Two-sided bounds for a Dirac particle in the Tietz potential

In the continuum in three dimensions (ħ = c = 1, unit mass), the radial Dirac equations are G′ + κG/r = (1 + E − V)F and F′ − κF/r = (1 − E + V)G, with V = −0.6/(r(1 + 0.005r)²). The less singular solution is taken at r = 0. Bound the lowest level above −1 for κ = −1 (1s1/2), κ = −2 (2p3/2) and κ = 1 (2p1/2). Errors are relative to the binding energy 1 − E.

Bounds are rounded outwards (lower ones down, upper ones up). Errors come from the printed numbers.

Eliminating F shows that Q = ∫[(G′ + κG/r)²/(1 + E − V) + (1 − E + V)G²] dr vanishes on an eigenfunction. Its denominator is positive for E > −1, as V ≤ 0. Completing the square with any guess y(r) for −F/G gives Q ≥ ∫(1 + y²)(L − E)G² dr, where L = V + (1 − y² + y′ − 2κy/r)/(1 + y²). So E ≥ inf L. Since Q falls as E rises, any G with Q < 0 at a trial energy under 1 puts a level below it (Talman's minimax). Averages are taken in G². From a simple start, and with coefficients from convex optimization, each step adds the term that does best and can be rounded and proved in interval arithmetic, with near ties going to the shorter formula. A few of the others, picked by rank, are compared with it, using unrounded and uncertified optima. The tables give L at a few radii, the lower bound's error, and the time to round and prove it. Errors are measured from the middle of a validated node count's interval.

Take κ = −1 (1s1/2). As V ≥ −0.6/r, E ≥ √(1 − 0.6²) ≥ 0.8000 (3.0%).
1. With y = 1/3, L = V + (8/9 + 2/(3r))/(10/9) ≥ 0.8, tightest at r = ∞.
2. Adding 1/(10 + r) removes 93% of the error. That gain would be 99% as large with e^(−0.1r) and 19% with r/√(0.04 + r²). With y = 0.3281 + 0.06/(10 + r), y′ + 2y/r = 0.6562/r + 0.06(20 + r)/(r(10 + r)²) and L ≥ 0.80551, tightest at r ≈ 1.4.
3. Adding r e^(−0.1r) removes 98% of the error. That gain would be 99% as large with e^(−0.2r) and 27% with 1/(0.5 + r). With y = 0.3278 + 0.05534/(10 + r) + 0.000507r e^(−0.1r), y′ + 2y/r = 0.6556/r + 0.05534(20 + r)/(r(10 + r)²) + 0.0000507(30 − r)e^(−0.1r) and L ≥ 0.8058968, tightest at r ≈ 2.3.
A node count gives 0.80590438 < E < 0.80590439.
step | L(0.3) | L(0.88) | L(1.9) | L(3.5) | L(6) | error | time
1 | 0.8060 | 0.8060 | 0.8059 | 0.8058 | 0.8057 | 3.0% | 20 ms
2 | 0.80768 | 0.80566 | 0.80560 | 0.80608 | 0.80677 | 0.20% | 0.1 s
3 | 0.8058985 | 0.8058996 | 0.8058973 | 0.8059045 | 0.8059861 | 0.0039% | 0.2 s
G = r e^(−0.72r) has ⟨V⟩ ≈ −0.426092 and ⟨0.72²/(1.8105 − V)⟩ ≈ 0.236503, whose sum is below −0.1895, so E ≤ 0.8105 (2.4%). G = r^0.8 e^(−0.6r) has ⟨V⟩ ≈ −0.4440955955 and ⟨(0.2/r + 0.6)²/(1.805905 − V)⟩ ≈ 0.2499999340, whose sum is below −0.194095, so E ≤ 0.805905 (0.00032%). The Schrödinger equation gives about 0.8259, rest mass included, which these bounds exclude even without the node count.

Take κ = −2 (2p3/2). As V ≥ −0.6/r, E ≥ √(1 − (0.6/2)²) ≥ 0.9539 (14%).
1. With y = 0.154, L = V + (0.976284 + 0.616/r)/1.023716 ≥ 0.9536, tightest at r = ∞.
2. Adding 1/(20 + r) removes 95% of the error. That gain would be 98% as large with e^(−0.05r). With y = 0.144 + 0.24/(20 + r), y′ + 4y/r = 0.576/r + 0.24(80 + 3r)/(r(20 + r)²) and L ≥ 0.95932, tightest at r ≈ 5.9.
3. Adding r/(400 + r²) removes 96% of the error. That gain would be 99% as large with r e^(−0.05r). With y = 0.1436 + 0.205/(20 + r) + 0.119r/(400 + r²), y′ + 4y/r = 0.5744/r + 0.205(80 + 3r)/(r(20 + r)²) + 0.119(2000 + 3r²)/(400 + r²)² and L ≥ 0.959587, tightest at r ≈ 4.3 and 10.
A node count gives 0.959599134 < E < 0.959599136.
step | L(2) | L(4.4) | L(7.5) | L(12) | L(20) | error | time
1 | 0.9604 | 0.9599 | 0.9596 | 0.9593 | 0.9590 | 15% | 20 ms
2 | 0.96112 | 0.95943 | 0.95938 | 0.95976 | 0.96039 | 0.69% | 80 ms
3 | 0.959682 | 0.959587 | 0.959591 | 0.959592 | 0.959748 | 0.030% | 0.2 s
G = r² e^(−0.31r) has ⟨V⟩ ≈ −0.08734102 and ⟨0.31²/(1.959637 − V)⟩ ≈ 0.04697709, whose sum is below −0.040363, so E ≤ 0.959637 (0.094%). G = r^1.9 e^(−0.298r) has ⟨V⟩ ≈ −0.0884457222 and ⟨(0.1/r + 0.298)²/(1.9595993 − V)⟩ ≈ 0.0480450089, whose sum is below −0.0404007, so E ≤ 0.9595993 (0.00041%).

Take κ = 1 (2p1/2).
1. With y = −1.4 + 1.567r/(1 + r), y′ − 2y/r = 2.8/r − 1.567(1 + 2r)/(1 + r)² and L ≥ 0.9455, tightest at r ≈ 3.0 and ∞.
2. Adding 1/(2 + r) removes 88% of the error. That gain would be 90% as large with r/(5 + r). With y = −2.8 + 2.953r/(1 + r) + 1.637/(2 + r), y′ − 2y/r = 5.6/r − 2.953(1 + 2r)/(1 + r)² − 1.637(4 + 3r)/(r(2 + r)²) and L ≥ 0.9533, tightest at r ≈ 1.9 and 7.2.
3. Adding r/(1 + r²) removes 74% of the error. That gain would be 81% as large with r/√(4 + r²). With y = −3.39 + 3.5432r/(1 + r) + 1.94/(2 + r) + 0.2647r/(1 + r²), y′ − 2y/r = 6.78/r − 3.5432(1 + 2r)/(1 + r)² − 1.94(4 + 3r)/(r(2 + r)²) − 0.2647(1 + 3r²)/(1 + r²)² and L ≥ 0.95411, tightest at r ≈ 2.3, 7.0 and ∞.
A node count gives 0.954388 < E < 0.954389.
step | L(1) | L(3.5) | L(6.4) | L(10) | L(20) | error | time
1 | 1.0324 | 0.9460 | 0.9505 | 0.9524 | 0.9526 | 19% | 0.1 s
2 | 0.9679 | 0.9540 | 0.9533 | 0.9535 | 0.9549 | 2.4% | 0.2 s
3 | 0.95735 | 0.95432 | 0.95412 | 0.95430 | 0.95539 | 0.61% | 0.5 s
G = r² e^(−0.36r) has ⟨V⟩ ≈ −0.1022961 and ⟨(3/r − 0.36)²/(1.95535 − V)⟩ ≈ 0.0576459, whose sum is below −0.04465, so E ≤ 0.95535 (2.1%). G = r^1.54 e^(−0.286r) has ⟨V⟩ ≈ −0.1057317 and ⟨(2.54/r − 0.286)²/(1.9545 − V)⟩ ≈ 0.0602225, whose sum is below −0.0455, so E ≤ 0.9545 (0.24%).

Without the node counts, the best bounds above put E(−2) − E(−1) between 0.153682 and 0.153703, and E(1) − E(−2) between −0.00549 and −0.00508, which fixes the sign of this spin–orbit splitting.